Moment hierarchy for the spin-1/2 XXZ model on the frustrated bilayer square-octagon lattice, J = (1, 1, 1, 1, 1), Δ = 2

Spins 1/2 with Pauli matrices X, Y, Z sit on the infinite frustrated bilayer square-octagon lattice. Its 2D cell has eight sites (A1 to A8), and A5(0,−1) is A5 shifted by (0,−1) cells. Each cell's 28 bonds form five symmetry classes:
class 1, J₁ = 1: A1–A2, A1–A8, A2–A5, A3–A4, A3–A7, A4–A6, A5–A8, A6–A7 (in a layer, making squares)
class 2, J₂ = 1: A1–A5(0,−1), A2–A8(−1,0), A3–A6(−1,0), A4–A7(0,1) (in a layer, making dimers)
class 3, J₃ = 1: A1–A7, A2–A3, A4–A5, A6–A8 (rungs, making dimers)
class 4, J₄ = 1: A1–A3, A1–A6, A2–A4, A2–A7, A3–A5, A4–A8, A5–A6, A7–A8 (diagonals between the layers, making squares)
class 5, J₅ = 1: A1–A4(0,−1), A2–A6(−1,0), A3–A8(−1,0), A5–A7(0,1) (diagonals between the layers, making dimers)
H = Σ J (XᵢXⱼ + YᵢYⱼ + Δ ZᵢZⱼ) counts each bond once, with Δ = 2. Bound the ground-state energy per site, e.

Bounds and proved ranges are rounded outwards (lower ends down, upper ends up). Gaps and percentages come from the printed numbers.

Let t₁, t₂, t₃, t₄, t₅ be the means of ⟨XX + YY⟩ over each class and z₁, z₂, z₃, z₄, z₅ those of ⟨ZZ⟩ over each class. Then e = t₁ + 0.5 t₂ + 0.5 t₃ + t₄ + 0.5 t₅ + 2z₁ + z₂ + z₃ + 2z₄ + z₅. Averaged over spin rotations about z, a bond has ⟨XX⟩ = ⟨YY⟩ = t/2. One bond splits into blocks with ZZ = −1 and 1, with levels −4, 0, 2. Term by term, e ≥ −(7/2) × 4 = −14.0000.

Any state bounds e from above. These repeat a unit along the given cell vectors, perhaps with commuting or disjoint gates on top, so that interval arithmetic can evaluate them on the infinite lattice.
optimized unit | repeated by | e ≤
16 unentangled spins | (1,1) (1,−1) | −5 + 10⁻⁶
16 spins with 56 commuting gates exp(−iθSᶻSᶻ), one a bond, in local axes | (1,1) (1,−1) | −5.3205
one 16-site cluster | (1,1) (1,−1) | −5.2564
one 16-site cluster joined by three 4-site gates | (1,1) (1,−1) | −5.3424

The matrix ⟨P†Q⟩ over any list of operators is positive semidefinite in every state. A ground state averaged over symmetries keeps its energy, so entries can be equated under translations and 16 point operations, and many vanish or coincide by spin symmetries and time reversal. Optimizing over the remaining entries, or moments, is a semidefinite program, whose dual certificate is verified in interval arithmetic. The list is centred on A1, with 1 included, and reach is the sum of an operator's sites' distances from the centre, in bonds. For example, with A1, A2, A5(0,−1), A7 as sites 0 to 3, the matrix's real part includes
P \ Q | X₀ | X₁ | X₂ | iZ₀Y₂ | iZ₀Y₃
X₀ | 1 | (1/2)t₁ | (1/2)t₂ | (1/2)t₂ | (1/2)t₃
X₁ | (1/2)t₁ | 1 | ⟨X₁X₂⟩ | 0 | 0
X₂ | (1/2)t₂ | ⟨X₁X₂⟩ | 1 | −z₂ | 0
iZ₀Y₂ | (1/2)t₂ | 0 | −z₂ | 1 | (1/2)t₅
iZ₀Y₃ | (1/2)t₃ | 0 | 0 | (1/2)t₅ | 1

rung | operators added (how many) | moments | e ≥ | relative gap to −5.3424 | seconds
1 | X, Y, Z to reach 1 (24); H's own bond strings to reach 1 (21) | 18 | −5.5595 | 4.1% | <0.1
2 | X, Y, Z to reach 2 (54); H's own bond strings to reach 2 (48) | 132 | −5.5595 | 4.1% | <0.1
3 | other Pauli strings on bonds to reach 2 (96) | 188 | −5.4377 | 1.8% | <0.1
4 | products of spins two steps apart to reach 3 (288) | 1050 | −5.3883 | 0.86% | 0.8
5 | three-spin products to reach 2 (567) | 1050 | −5.3642 | 0.41% | 5
6 | X, Y, Z to reach 3 (102); H's own bond strings to reach 4 (135); other Pauli strings on bonds to reach 4 (270) | 3659 | −5.3556 | 0.25% | 26
Three-spin products live on connected triples.

Starting from rung 5's −5.3642, each group of operators is either dropped or extended by one shell, and the extensions' gains were used to choose rung 6:
operators | e ≥ if dropped | next reach (how many) | moments | e ≥ if extended
X, Y, Z | −5.3649 | 3 (102) | 2522 | −5.3615
H's own bond strings | −5.3648 | 3 (120) | 1722 | −5.3593
other Pauli strings on bonds | −5.3652 | 3 (240) | 1856 | −5.3568
products of spins two steps apart | −5.3929 | not run | – | –
three-spin products | −5.3883 | not run | – | –
Dropping products of spins two steps apart costs most, 0.0287 or 132% of that rung's gap. Of the extensions that were run, that of other Pauli strings on bonds gains most, 0.0074 or 34% of that rung's gap. Adding other Pauli strings on bonds gained 0.1218 at first, but only 0.001 of that is lost by dropping them now.

Rung 6 raises the −14.0000 found by hand to −5.3556, with a separate certificate that isn't printed. So −5.3556 ≤ e ≤ −5.3424, which is 0.3424 to 0.3556 below the unentangled state's −5. Diagonalizing 16 sites with periods (1,1) (1,−1) gives an uncertified −5.3552. Minimizing and maximizing a mean under rung 5 and e ≤ −5.3424 bounds it too.
symmetry-averaged mean | rung 6, uncertified | best trial state | proved range
t₁ | −0.258 | −0.237 | −0.386 to −0.154
t₂ | −0.250 | −0.229 | −0.417 to −0.108
t₃ | 0.091 | 0.079 | not run
t₄ | −0.258 | −0.237 | not run
t₅ | −0.250 | −0.229 | not run
z₁ | −0.924 | −0.934 | not run
z₂ | −0.923 | −0.932 | not run
z₃ | 0.909 | 0.921 | not run
z₄ | −0.924 | −0.934 | not run
z₅ | −0.923 | −0.932 | −0.958 to −0.865
XX on A1–A5 (2 steps) | 0.034 | not run | 0.013 to 0.066
XX on A1–A4 (2 steps) | 0.034 | not run | 0.013 to 0.066
XX on A1–A1(1,0) (3 steps) | −0.016 | not run | −0.125 to 0.085
XX on A1–A1(0,1) (3 steps) | −0.019 | not run | not run
XX on A1–A5(1,−1) (4 steps) | 0.015 | not run | not run

At other values of Δ, rung 5 and a state with commuting gates, its repeating unit and angles chosen afresh for each row, give these bounds, beside some of the rung's uncertified means:
Δ | e ≥ | e ≤ | relative gap | z₁ | z₂ | z₃ | z₄ | z₅ | XX on A1–A5
0.5 | −3.0087 | −2.8309 | 6.3% | −0.20 | −0.19 | 0.09 | −0.20 | −0.19 | 0.46
1 | −3.3719 | −3.0393 | 11% | −0.43 | −0.42 | 0.33 | −0.43 | −0.42 | 0.31
1.5 | −4.2516 | −4.1533 | 2.4% | −0.84 | −0.83 | 0.80 | −0.84 | −0.83 | 0.08
2.5 | −6.5388 | −6.5154 | 0.36% | −0.95 | −0.95 | 0.94 | −0.95 | −0.95 | 0.02
3 | −7.7403 | −7.7262 | 0.18% | −0.97 | −0.97 | 0.96 | −0.97 | −0.97 | 0.01
4 | −10.1806 | −10.1743 | 0.062% | −0.98 | −0.98 | 0.98 | −0.98 | −0.98 | 0.01